Ground-state bootstrap of a triangle of quartic oscillators with a tail

On the whole of ℝ⁴, with ħ = 1, H = ½(p_x² + p_y² + p_z² + p_w²) + V and
  V = 0.5(x² + y² + z² + w²) + 0.25(x⁴ + y⁴ + z⁴ + w⁴) + 0.25(x²y² + x²z²) + 0.1[(y − z)⁴ + (z − w)⁴].
Bound the ground energy E₀ on both sides.

Bounds, including derived ones, are rounded outwards (lower ones down, upper ones up). Widths, growth factors and percentages come from the printed numbers, and keep two significant digits.

Expanded, V = 0.25x⁴ + 0.25x²y² + 0.25x²z² + 0.35y⁴ − 0.4y³z + 0.6y²z² − 0.4yz³ + 0.45z⁴ − 0.4z³w + 0.6z²w² − 0.4zw³ + 0.35w⁴ + 0.5x² + 0.5y² + 0.5z² + 0.5w². The ground state is invariant under x → −x and (y, z, w) → (−y, −z, −w). The partial derivatives of V are
  V_x = x³ + 0.5xy² + 0.5xz² + x
  V_y = 0.5x²y + 1.4y³ − 1.2y²z + 1.2yz² − 0.4z³ + y
  V_z = 0.5x²z − 0.4y³ + 1.2y²z − 1.2yz² + 1.8z³ − 1.2z²w + 1.2zw² − 0.4w³ + z
  V_w = −0.4z³ + 1.2z²w − 1.2zw² + 1.4w³ + w
Stationarity, ⟨[H, O]⟩ = 0, gives
  O = xp_x: ⟨p_x²⟩ = ⟨x⁴⟩ + 0.5⟨x²y²⟩ + 0.5⟨x²z²⟩ + ⟨x²⟩
  O = yp_y: ⟨p_y²⟩ = 0.5⟨x²y²⟩ + 1.4⟨y⁴⟩ − 1.2⟨y³z⟩ + 1.2⟨y²z²⟩ − 0.4⟨yz³⟩ + ⟨y²⟩
  O = zp_z: ⟨p_z²⟩ = 0.5⟨x²z²⟩ − 0.4⟨y³z⟩ + 1.2⟨y²z²⟩ − 1.2⟨yz³⟩ + 1.8⟨z⁴⟩ − 1.2⟨z³w⟩ + 1.2⟨z²w²⟩ − 0.4⟨zw³⟩ + ⟨z²⟩
  O = wp_w: ⟨p_w²⟩ = −0.4⟨z³w⟩ + 1.2⟨z²w²⟩ − 1.2⟨zw³⟩ + 1.4⟨w⁴⟩ + ⟨w²⟩
  O = yp_z − zp_y: −0.4⟨y⁴⟩ − 0.2⟨y³z⟩ + 0.6⟨yz³⟩ − 1.2⟨yz²w⟩ + 1.2⟨yzw²⟩ − 0.4⟨yw³⟩ + 0.4⟨z⁴⟩ = 0
  O = yp_w − wp_y: −0.5⟨x²yw⟩ − 1.4⟨y³w⟩ + 1.2⟨y²zw⟩ − 0.4⟨yz³⟩ − 1.2⟨yzw²⟩ + 1.4⟨yw³⟩ + 0.4⟨z³w⟩ = 0
So E₀ = ⟨ε⟩, with ε = 0.75x⁴ + 0.75x²y² + 0.75x²z² + 1.05y⁴ − 1.2y³z + 1.8y²z² − 1.2yz³ + 1.35z⁴ − 1.2z³w + 1.8z²w² − 1.2zw³ + 1.05w⁴ + x² + y² + z² + w².

Every state has ⟨O†O⟩ ≥ 0, and the ground state also has ⟨O†[H, O]⟩ ≥ 0, as O cannot lower its energy. For O = ∂_x + W, with a polynomial W, these are ⟨P⟩ ≥ 0 and ⟨N⟩ ≥ 0, where
  P = xV_x + W² − W_x, N = ½V_xx − 2WV_x + 0.5|∇W|², and likewise in the other variables.

From below:
  O = ∂_x + 1.3x: P₁ = x⁴ + 0.5x²y² + 0.5x²z² + 2.69x² − 1.3
  O = ∂_y + 1.4y − 0.1z: P₂ = 0.5x²y² + 1.4y⁴ − 1.2y³z + 1.2y²z² − 0.4yz³ + 2.96y² − 0.28yz + 0.01z² − 1.4
  O = ∂_z − 0.1y + 1.5z − 0.1w: P₃ = 0.5x²z² − 0.4y³z + 1.2y²z² − 1.2yz³ + 1.8z⁴ − 1.2z³w + 1.2z²w² − 0.4zw³ + 0.01y² − 0.3yz + 0.02yw + 3.25z² − 0.3zw + 0.01w² − 1.5
  O = ∂_w − 0.1z + 1.3w: P₄ = −0.4z³w + 1.2z²w² − 1.2zw³ + 1.4w⁴ + 0.01z² − 0.26zw + 2.69w² − 1.3
  ε − 0.5P₁ − 0.5P₂ − 0.5P₃ − 0.5P₄ = 0.25x⁴ + 0.25x²y² + 0.25x²z² + 0.35y⁴ − 0.4y³z + 0.6y²z² − 0.4yz³ + 0.45z⁴ − 0.4z³w + 0.6z²w² − 0.4zw³ + 0.35w⁴ − 0.345x² − 0.485y² + 0.29yz − 0.01yw − 0.635z² + 0.28zw − 0.35w² + 2.75
This equals 2.42 + vᵀGv, where the positive pivots of G's Gaussian elimination show that it is a sum of squares:
  v = (w², zw, z², yw, yz, y², x², 1), G = [0.35, −0.2, 0.19, 0, −0.005, −0.02, 0, −0.175; −0.2, 0.22, −0.2, 0.005, 0.018, −0.01, 0, 0.14; 0.19, −0.2, 0.45, −0.018, −0.2, 0.19, 0.125, −0.3175; 0, 0.005, −0.018, 0.04, 0.01, 0, 0, −0.005; −0.005, 0.018, −0.2, 0.01, 0.22, −0.2, 0, 0.145; −0.02, −0.01, 0.19, 0, −0.2, 0.35, 0.125, −0.2425; 0, 0, 0.125, 0, 0, 0.125, 0.25, −0.1725; −0.175, 0.14, −0.3175, −0.005, 0.145, −0.2425, −0.1725, 0.33], pivots ≈ 0.35, 0.11, 0.27, 0.039, 0.091, 0.16, 0.040, 0.0086
Hence E₀ ≥ 2.42.

From above:
  O = ∂_x + 1.7x: N₅ = −3.4x⁴ − 1.7x²y² − 1.7x²z² − 1.9x² + 0.25y² + 0.25z² + 1.945
  O = ∂_y + 1.9y − 0.1z: N₆ = −1.9x²y² + 0.1x²yz − 5.32y⁴ + 4.84y³z − 4.8y²z² + 1.76yz³ − 0.08z⁴ + 0.25x² − 1.7y² − yz + 0.6z² + 2.31
  O = ∂_z − 0.1y + 2.1z − 0.1w: N₇ = 0.1x²yz − 2.1x²z² + 0.1x²zw − 0.08y⁴ + 1.92y³z − 0.08y³w − 5.28y²z² + 0.24y²zw + 5.4yz³ − 0.48yz²w + 0.24yzw² − 0.08yw³ − 7.56z⁴ + 5.4z³w − 5.28z²w² + 1.92zw³ − 0.08w⁴ + 0.25x² + 0.6y² − yz − 1.5z² − zw + 0.6w² + 2.715
  O = ∂_w − 0.1z + 1.8w: N₈ = −0.08z⁴ + 1.68z³w − 4.56z²w² + 4.6zw³ − 5.04w⁴ + 0.6z² − zw − 1.5w² + 2.125
  −ε − 0.31N₅ − 0.29N₆ − 0.26N₇ − 0.32N₈ = 0.304x⁴ + 0.328x²y² − 0.055x²yz + 0.323x²z² − 0.026x²zw + 0.5136y⁴ − 0.7028y³z + 0.0208y³w + 0.9648y²z² − 0.0624y²zw − 0.7144yz³ + 0.1248yz²w − 0.0624yzw² + 0.0208yw³ + 0.6644z⁴ − 0.7416z³w + 1.032z²w² − 0.7712zw³ + 0.5836w⁴ − 0.5485x² − 0.7405y² + 0.55yz − 1.0535z² + 0.58zw − 0.676w² − 2.65875
This equals −3.26 + vᵀGv:
  v = (w², zw, z², yw, yz, y², x², 1), G = [0.5836, −0.3856, 0.34, 0.0104, −0.05, −0.02, 0, −0.338; −0.3856, 0.352, −0.3708, 0.0188, 0.11, −0.05, −0.013, 0.29; 0.34, −0.3708, 0.6644, −0.0476, −0.3572, 0.29, 0.1615, −0.52675; 0.0104, 0.0188, −0.0476, 0.04, 0.0188, 0.0104, 0, 0; −0.05, 0.11, −0.3572, 0.0188, 0.3848, −0.3514, −0.0275, 0.275; −0.02, −0.05, 0.29, 0.0104, −0.3514, 0.5136, 0.164, −0.37025; 0, −0.013, 0.1615, 0, −0.0275, 0.164, 0.304, −0.27425; −0.338, 0.29, −0.52675, 0, 0.275, −0.37025, −0.27425, 0.60125], pivots ≈ 0.58, 0.097, 0.25, 0.032, 0.13, 0.16, 0.044, 0.013
Hence E₀ ≤ 3.26.

Give weight 1 to x, y, z and w and weight 2 to each momentum. Both conditions, for all O up to a total weight, and stationarity, for products of two such O, form a semidefinite program in the moments. Its least and greatest ⟨H⟩ bound E₀, and its duals are checked exactly. The width between the bounds is relative to the zero-point energy, E₀ − min V ≈ 2.75.

constraints | free moments | lower | upper | width | seconds
⟨V⟩ with position moments only | 29 | 0 | none | — | 0.04
weight 2, without ⟨O†[H, O]⟩ ≥ 0 | 26 | 2.45 | none | — | 0.04
weight 2 (19 operators) | 26 | 2.45 | 3.21 | 0.28 | 0.06
weight 3 (55 operators) | 88 | 2.7500 | 2.774 | 0.0087 | 0.7
weight 4 (140 operators) | 228 | 2.7513841 | 2.75157 | 6.8×10⁻⁵ | 13

Trial states give E₀ ≤ 2.777 (Hartree product) and E₀ ≤ 2.7513891 (15 oscillator states a variable). The bootstrap's upper bound passes the first at weight 3.

With constraints left out at weight 3, each bound's distance from the opposite end of the best interval, [2.7513841, 2.7513891], grows by the factor in brackets:

restriction | lower | upper
no O above weight 2 mixes variables | 2.716 (×25) | 2.817 (×2.9)
no O above weight 2 mixes three variables | 2.7500 (×1.0) | 2.774 (×1.0)
⟨O†O⟩ only without momenta | 1.44 (×940) | 3.18 (×19)

The same constraints bound other means. The further columns are uncertified.

mean of | certified at weight 3 | a loose optimum at weight 2, without ⟨O†[H, O]⟩ ≥ 0 | Hartree product state
x² | [0.3302, 0.3358] | 0.38 | 0.33
y² | [0.3081, 0.3143] | 0.36 | 0.30
z² | [0.2848, 0.2907] | 0.33 | 0.28
w² | [0.3166, 0.3233] | 0.38 | 0.31
x²y² | [0.099, 0.111] | 0.11 | 0.10
zw | [0.0308, 0.0364] | 0.026 | 0 within 10⁻⁴
yw | [0.0032, 0.0084] | 0.0065 | 0 within 10⁻⁴
x⁴ | [0.316, 0.330] | 0.19 | 0.32
p_x² | [0.7502, 0.7577] | 0.66 | 0.75

The covariance of x² and y² is in [−0.007, 0.010], which leaves its sign open. A Gaussian with variances 0.33, 0.3, 0.27 and 0.31 gives E₀ ≤ 2.7880, above the best upper bound by 1.3% of the zero-point energy. The harmonic approximation min V + ½Σω, with min V ≈ 0 and ω ≈ 1, 1, 1, 1, gives 2, which is provably too low.